Proving Temple's hypothesis for ¹A′, ³A′ and ³A″ in LiHeH⁴⁺ (isosceles triangle with apex angle 150°, R = 1.25 bohr)

Two electrons move in the continuum around fixed nuclei: Li and He are each a distance R from H, at an angle of 150°, where R = 1.25. In atomic units Ĥ = h₁ + h₂ + 1/r₁₂, with h = −∇²/2 − 3/r_Li − 1/r_H − 2/r_He. Energies omit the nuclear repulsion, 2/1.25 + 3/1.25 + 6/2.4148 ≈ 6.485. The point group is Cs, with Li at (1.01, 0, 0), H at (−0.22, −0.26, 0) and He at (−1.40, 0.13, 0). In each of the sectors ¹A′ (totally symmetric), ³A′ and ³A″ (transforming like z), the levels are E₀ ≤ E₁ ≤ …, with each multiplet counted once. How much repulsion must a bound on E₁ keep for Temple's inequality to bound E₀?

Bounds are rounded outwards (lower ones and ρ down, upper ones up). Gaps and widths come from the printed numbers, and the gaps are rounded up.

For a normalized ψ of K symmetrized correlated Gaussians, λ = ⟨Ĥ⟩ is an upper bound and r = (Ĥ − λ)ψ is the residual. If λ < ρ ≤ E₁, then (Ĥ − E₀)(Ĥ − ρ) ≥ 0, which gives Temple's E₀ ≥ λ − ‖r‖²/(ρ − λ). Even with half its kinetic energy, h is certified to stay above −12. So with T the electrons' kinetic energy and any s > 0, Ĥ + c ≥ (T + s)/2 for c = 24 + s/2. Dividing the product by Ĥ + c discounts the residual's short wavelengths, and gives the weighted bound E₀ ≥ λ − μ(ρ + c)/(ρ − λ) for a certified μ ≥ 2⟨r|(T + s)⁻¹|r⟩. Both norms are rounded up far enough to cover the rounding of λ.

The states of h below −1.32 are counted by the eigenvalues above 1 of its Birman–Schwinger kernel. Expanding that in 1518 Sturmians, with a bound on the rest, shows that eigenvalue number 16 is at most 0.965, so there are only 15: 11×a′ + 4×a″. Gaussian orbitals |i⟩ approximate those, and 5×a′ + 2×a″ more, marked °, allow for correlation. Bounds on their residuals prove h ≥ Σ eᵢ|i⟩⟨i| − 1.32(1 − P), where P projects on all 22. These are the main ones used below, with their radius about the centre of charge, their mean inverse distance from each kind of centre (which shows where they sit) and their e:

orbital | √⟨r²⟩ | ⟨1/r_Li⟩ | ⟨1/r_H⟩ | ⟨1/r_He⟩ | e
1a′ | 1.11 | 2.95 | 0.85 | 0.43 | −6.165
2a′ | 1.35 | 0.58 | 1.12 | 1.71 | −4.239
3a′ | 1.37 | 0.85 | 1.26 | 1.14 | −3.090
1a″ | 1.59 | 0.78 | 0.74 | 0.50 | −2.618
4a′ | 1.6 | 0.79 | 0.73 | 0.54 | −2.610
5a′ | 2.2 | 0.81 | 0.52 | 0.35 | −2.205
2a″ | 2.1 | 0.57 | 0.58 | 0.62 | −1.942
7a′ | 2.6 | 0.46 | 0.55 | 0.56 | −1.804
3a″ | 2.5 | 0.46 | 0.49 | 0.40 | −1.564
10a′ | 2.4 | 0.57 | 0.54 | 0.60 | −1.389
4a″ | 3.2 | 0.42 | 0.43 | 0.33 | −1.388
5a″° | 2.0 | 1.17 | 0.68 | 0.52 | −0.883
15a′° | 1.9 | 1.20 | 1.07 | 1.17 | −0.434
16a′° | 2.2 | 1.40 | 0.92 | 1.24 | −0.187

Without repulsion a configuration has its bare energy, the sum of its e. A state with an electron outside P is only known to lie above −6.165 − 1.32 = −7.485, a ceiling on every bound from these orbitals. Bazley's projection restores part of the repulsion: by Cauchy–Schwarz, 1/r₁₂ is at least the operator that is (Q r₁₂ Q)⁻¹ on a set Q of configurations and 0 elsewhere, so that replacement lowers every level. A bound is set either by an eigenvalue of the matrix inside Q or by something left outside. Q starts from the lowest two configurations. Each later step adds the lowest one outside if that holds the bound down, and otherwise the one that gains most at that step. The first few give a certificate: with their bare energies D on a diagonal and a rounded matrix M ≥ Q r₁₂ Q, completing squares in D + M⁻¹ − x leaves as many negative ones as there are eigenvalues below x. That is done with the exact M⁻¹ and shown rounded, without terms under 0.0005, and rounding M and x can leave it a little below the table's row for the same configurations. The conclusions use each table's last row, and not these short certificates. Each table also shows how far below λ the two bounds on E₀ fall with that ρ, rounded up.

¹A′ has 16·17/2 (a′⊗a′) + 6·7/2 (a″⊗a″) = 157 configurations. With K = 256 (45 s), λ = −10.6636433, ‖r‖² = 0.361, s = 5, c = 26.5 and μ = 3.24×10⁻⁶.

added to Q | its bare energy | ρ set by | ρ | ρ − λ | Temple gap | weighted gap
nothing |  | 1a′ 2a′ | −10.404 | 0.2596433 | 1.40 | 0.0002009
(1a′)² | −6.165 − 6.165 = −12.330 | 1a′ 2a′ | −10.404 | 0.2596433 | 1.40 | 0.0002009
1a′ 2a′ | −6.165 − 4.239 = −10.404 | Q's matrix | −9.905 | 0.7586433 | 0.476 | 0.0000709
1a′ 3a′ | −6.165 − 3.090 = −9.255 | Q's matrix | −9.879 | 0.7846433 | 0.461 | 0.0000687
(2a′)² | −4.239 − 4.239 = −8.478 | Q's matrix | −9.876 | 0.7876433 | 0.459 | 0.0000684
1a′ 7a′ | −6.165 − 1.804 = −7.969 | Q's matrix | −9.873 | 0.7906433 | 0.457 | 0.0000682
2a′ 5a′ | −4.239 − 2.205 = −6.444 | Q's matrix | −9.871 | 0.7926433 | 0.456 | 0.0000680
all 157 |  | Q's matrix | −9.852 | 0.8116433 | 0.445 | 0.0000665

Dropping the repulsion already gives ρ > λ. For the first three, with x = −9.88:

rows of M | rows of M⁻¹, to four decimals | diagonal of D + M⁻¹ − x
0.747  −0.148  −0.108 | 1.3831  0.1313  0.1273 | −1.0669
−0.148  2.067  −0.524 | 0.1313  0.5369  0.1724 | 0.0129
−0.108  −0.524  1.714 | 0.1273  0.1724  0.6442 | 1.2692

The quadratic form is about 1.269(v₃ + 0.100v₁ + 0.136v₂)² − 1.080(v₁ − 0.106v₂)² + 0.0015v₂². Outside Q nothing is below 1a′ 4a′ at −8.775, so E₁ ≥ −9.88, against the table's −9.879.

³A′ has 16·15/2 (a′⊗a′) + 6·5/2 (a″⊗a″) = 135 configurations. With K = 256 (48 s), λ = −9.8926841, ‖r‖² = 0.285, s = 5, c = 26.5 and μ = 5.29×10⁻⁶.

added to Q | its bare energy | ρ set by | ρ | ρ − λ | Temple gap | weighted gap
nothing |  | 1a′ 3a′ | −9.255 | 0.6376841 | 0.447 | 0.0001431
1a′ 2a′ | −6.165 − 4.239 = −10.404 | 1a′ 3a′ | −9.255 | 0.6376841 | 0.447 | 0.0001431
1a′ 3a′ | −6.165 − 3.090 = −9.255 | 1a′ 4a′ | −8.775 | 1.1176841 | 0.255 | 0.0000839
1a′ 4a′ | −6.165 − 2.610 = −8.775 | Q's matrix | −8.661 | 1.2316841 | 0.232 | 0.0000767
1a′ 10a′ | −6.165 − 1.389 = −7.554 | Q's matrix | −8.651 | 1.2416841 | 0.230 | 0.0000761
1a′ 15a′° | −6.165 − 0.434 = −6.599 | Q's matrix | −8.645 | 1.2476841 | 0.229 | 0.0000758
1a′ 16a′° | −6.165 − 0.187 = −6.352 | Q's matrix | −8.637 | 1.2556841 | 0.227 | 0.0000753
all 135 |  | Q's matrix | −8.602 | 1.2906841 | 0.221 | 0.0000734

Dropping the repulsion already gives ρ > λ. For the first three, with x = −8.662:

rows of M | rows of M⁻¹, to four decimals | diagonal of D + M⁻¹ − x
2.125  −0.453  −0.109 | 0.4985  0.1239  0.0301 | −1.2435
−0.453  1.816  0.029 | 0.1239  0.5816  −0.0020 | −0.0114
−0.109  0.029  1.687 | 0.0301  −0.0020  0.5947 | 0.4817

The quadratic form is about −1.243(v₁ − 0.100v₂ − 0.024v₃)² + 0.482(v₃ + 0.002v₂)² + 0.0009v₂². Outside Q nothing is below 1a′ 5a′ at −8.370, so E₁ ≥ −8.662, against the table's −8.661.

³A″ has 16·6 (a′⊗a″) = 96 configurations. With K = 256 (54 s), λ = −8.131974, ‖r‖² = 0.318, s = 5, c = 26.5 and μ = 2.09×10⁻⁵.

added to Q | its bare energy | ρ set by | ρ | ρ − λ | Temple gap | weighted gap
nothing |  | 1a′ 2a″ | −8.107 | 0.024974 | 12.8 | 0.015393
1a′ 1a″ | −6.165 − 2.618 = −8.783 | 1a′ 2a″ | −8.107 | 0.024974 | 12.8 | 0.015393
1a′ 2a″ | −6.165 − 1.942 = −8.107 | 1a′ 3a″ | −7.729 | 0.402974 | 0.790 | 0.000974
1a′ 3a″ | −6.165 − 1.564 = −7.729 | Q's matrix | −7.643 | 0.488974 | 0.651 | 0.000806
1a′ 5a″° | −6.165 − 0.883 = −7.048 | Q's matrix | −7.618 | 0.513974 | 0.619 | 0.000768
5a′ 2a″ | −2.205 − 1.942 = −4.147 | Q's matrix | −7.617 | 0.514974 | 0.618 | 0.000767
5a′ 5a″° | −2.205 − 0.883 = −3.088 | Q's matrix | −7.616 | 0.515974 | 0.617 | 0.000765
all 96 |  | Q's matrix | −7.608 | 0.523974 | 0.607 | 0.000754

Dropping the repulsion already gives ρ > λ. For the first three, with x = −7.644:

rows of M | rows of M⁻¹, to four decimals | diagonal of D + M⁻¹ − x
1.684  −0.378  0.006 | 0.6163  0.1000  0.0000 | −0.5227
−0.378  2.330  −0.037 | 0.1000  0.4455  0.0063 | −0.0175
0.006  −0.037  2.506 | 0.0000  0.0063  0.3991 | 0.3141

The quadratic form is about −0.523(v₁ − 0.191v₂)² + 0.314(v₃ + 0.020v₂)² + 0.0015v₂². Outside Q nothing is below 1a′ 4a″ at −7.553, so E₁ ≥ −7.644, against the table's −7.643.

Below, E₀ is enclosed by λ and the smallest gap. Separate Ritz calculations bound E₁ from above. The width of E₀'s enclosure is given relative to the ionization energy (the ion's ground energy, from a separate trial function, less this level's upper bound: −6.162 + 10.663 = 4.501 for ¹A′, −6.162 + 9.892 = 3.730 for ³A′, −6.162 + 8.131 = 1.969 for ³A″).

sector | leading configurations of E₀ → E₁ (uncertified) | E₀ | width | E₁ | E₁ − E₀
¹A′ | (1a′)² (93%) → 1a′ 2a′ (92%) | [−10.6637098, −10.6636433] | 0.0015% | [−9.852, −9.821] | [0.811, 0.843]
³A′ | 1a′ 2a′ (98%) → 1a′ 3a′ (97%) | [−9.8927575, −9.8926841] | 0.0020% | [−8.602, −8.578] | [1.290, 1.315]
³A″ | 1a′ 1a″ (92%) → 1a′ 2a″ (93%) | [−8.132728, −8.131974] | 0.038% | [−7.608, −7.558] | [0.523, 0.575]

The lowest triplet is ³A′, as the same methods give ³A″ ≥ −8.132728.